A Delsarte–Yudin test of 3 mutually unbiased real bases in dimension 4 as a ground state of exp(−2r)/r on ℝP³

N = 12 undirected axes in ℝ⁴ act as classical particles. Two at an angle θ have the distance r = sin θ. (As unit quaternions they are orientations of a rigid body, and θ is half the rotation angle.) The energy E sums exp(−2r)/r over all 66 pairs, and E₀ is its minimum. The candidate is all 3 mutually unbiased bases that are known to exist here.

Bounds are rounded outwards (lower ones down, upper ones up).

A vector is orthogonal to the 3 others of its basis, and has squared overlap 1/4 with the 8 in other bases.

Write exp(−2r)/r as f(t), with t = cos²θ. The zonal polynomials of ℝP³ are P₁ = (4t − 1)/3, P₂ = (16t² − 12t + 1)/5, P₃ = (64t³ − 80t² + 24t − 1)/7, … Decimals are calculated from unrounded values, and then rounded.
t | partners n | f | P₁ | P₂ | P₃
0 | 3 | 0.13533528 | −1/3 | 1/5 | −1/7
1/4 | 8 | 0.20429101 | 0 | −1/5 | 1/7
So E/N = ½ Σ n f = 1.020167. The candidate's structure factors S_k = 1 + Σ n P_k are S₁ = 0, S₂ = 0, S₃ = 12/7, so it's a 2-design. Any configuration's S_k are sums of squares, and for h = Σ c_k P_k,
2E/N = 12c₀ − h(1) + Σ n (f − h) + Σ_(k≥1) c_k S_k.
A bound needs h ≤ f and c₁, c₂, … ≥ 0.

Equality needs h to touch f at each of the candidate's values of t, tangentially except at 0. That takes degree 2, which the design's strength covers. The divided differences of f at 0, 1/4, 1/4 are
order 0: 0.13533528, 0.20429101, 0.20429101
order 1: 0.27582292, 0.37208895
order 2: 0.38506414
Newton's products expand as
t = 1/4 + (3/4) P₁
t(t − 1/4) = 1/16 + (3/8) P₁ + (5/16) P₂
So h = 0.22835752 + 0.35126624 P₁ + 0.12033254 P₂. The slack f − h = t(t − 1/4)² f⁽³⁾(ξ)/6 is nonnegative, like every derivative of f.

Hence E₀/N ≥ (12c₀ − h(1))/2 ≈ (12 × 0.22835752 − 0.6999563)/2. Both slack sums vanish exactly on the candidate, so it is a ground state, and 1.020166 ≤ E₀/N ≤ 1.020167. Newton's products have no negative coefficient on P₁, P₂, …, so the proof works for every f with nonnegative derivatives: the candidate is universally optimal in Cohn and Kumar's sense.

Lower degrees give 0.996 (degree 1, contacts at 0.182).